Hydrogen in a lens-shaped cavity and an electric field

Hard paraboloids keep an electron to r + z < 2 and r − z < 4, with H = −½∇² − 1/r − 0.2z, in atomic units. Enclose E, the lowest level with L_z = 0, in the 3D continuum.

Bounds are rounded outwards (lower ones down, upper ones up), as are the least and greatest ratios before they are added. Gaps come from the printed numbers.

The cavity runs from z = −2 to 1, so the free atom gives E ≥ −0.5 − 0.2.

With ξ = r + z, η = r − z and ψ = f(ξ)g(η), r(H − ε)ψ/ψ = α(ξ) + β(η) − 1, where
  αf = −ξf″ − f′ + (−0.05ξ² − ½εξ)f,
  βg = −ηg″ − g′ + (0.05η² − ½εη)g.
For positive f and g that vanish at the wall, min α + min β ≥ 1 proves E ≥ ε, and max α + max β ≤ 1 proves E ≤ ε, since (H − ε)ψ/ψ then has one sign (Barta). Put ξ = 2t in f and η = 4t in g, with derivatives in t from now on. When a quotient's numerator and denominator are expanded in t^j(1 − t)^(n − j), it is a weighted mean of the ratios of their coefficients.

At ε = 0.17:
  αf = −½t f″ − 0.5f′ − (0.17t + 0.2t²)f, and a finite α needs f″(1) = −f′(1),
  f = (1 − t)(77 − 24t − t²) = 77 − 101t + 23t² + t³,
  α = (50.5 − 8.59t − 11.32t² + 4.97t³ + 0.2t⁴)/(77 − 24t − t²),
  with ratios 50.5/77 ≈ 0.65584, 193.41/284 ≈ 0.68102, 265.91/389 ≈ 0.68357, 158.56/234 ≈ 0.67761, 35.76/52 ≈ 0.68769.
  βg = −0.25t g″ − 0.25g′ − (0.34t − 0.8t²)g, and a finite β needs g″(1) = −g′(1),
  g = (1 − t)(38 − 15t − 9t² + 10t³ − 2t⁴) = 38 − 53t + 6t² + 19t³ − 12t⁴ + 2t⁵,
  β = (13.25 − 5.67t + 3.56t³ − 10.6t⁴ + 8.68t⁵ − 1.6t⁶)/(38 − 15t − 9t² + 10t³ − 2t⁴),
  with ratios 13.25/38 ≈ 0.34868, 73.83/213 ≈ 0.34662, 170.4/486 ≈ 0.35062, 211.86/584 ≈ 0.36277, 142.13/394 ≈ 0.36074, 49.31/143 ≈ 0.34483, 7.62/22 ≈ 0.34636.
Since 0.6558 + 0.3448 > 1, E ≥ 0.17.

At ε = 0.23:
  αf = −½t f″ − 0.5f′ − (0.23t + 0.2t²)f,
  f = (1 − t)(3 − t) = 3 − 4t + t²,
  α = (2 − 0.69t − 0.37t² + 0.2t³)/(3 − t),
  with ratios 2/3 ≈ 0.6667, 5.31/8 ≈ 0.6638, 4.25/7 ≈ 0.6071, 1.14/2 ≈ 0.5700.
  βg = −0.25t g″ − 0.25g′ − (0.46t − 0.8t²)g,
  g = (1 − t)(33 − 10t − 11t² + 10t³ − 2t⁴) = 33 − 43t − t² + 21t³ − 12t⁴ + 2t⁵,
  β = (10.75 − 3.43t − 4.5t² + 9.56t³ − 13.4t⁴ + 8.92t⁵ − 1.6t⁶)/(33 − 10t − 11t² + 10t³ − 2t⁴),
  with ratios 10.75/33 ≈ 0.3258, 61.07/188 ≈ 0.3248, 139.6/434 ≈ 0.3217, 172.26/526 ≈ 0.3275, 115.23/357 ≈ 0.3228, 40.15/130 ≈ 0.3088, 6.3/20 ≈ 0.3150.
Since 0.667 + 0.328 < 1, E ≤ 0.23.

Polynomials fitted to flatten α and β do better, and are checked exactly. Numerical solutions guide the fits and each ε. The ranges are taken at ε ≈ E, and gaps are relative to the rise 0.700 above the free level.
degree | range of α | range of β | lower | upper | relative gap | seconds
2 | 0.067 | 0.59 | 0.0 | 1.1 | 1.6 | 0.1
3 | 0.011 | 0.13 | 0.09 | 0.39 | 0.43 | 0.2
4 | 0.0065 | 0.032 | 0.174 | 0.234 | 0.086 | 0.1
6 | 4.2e-6 | 5.5e-4 | 0.19920 | 0.20006 | 0.0012 | 0.1
8 | 8.9e-9 | 3.8e-6 | 0.1996747 | 0.1996808 | 8.7e-6 | 0.2
11 | 1.4e-12 | 2.3e-9 | 0.1996777808 | 0.1996777845 | 5.3e-9 | 0.2
α and β approach the separation constants 0.6625 and 0.3375 (uncertified).

Varying the coefficient of z:
coefficient of z | lower | upper
0.2 | 0.04530 | 0.04531
0 | 0.12669 | 0.12670
−0.2 | 0.19967 | 0.19968
−0.4 | 0.26467 | 0.26468
E is concave in that coefficient, so at −0.2 the chords give −0.365 ≤ ⟨z⟩ ≤ −0.324.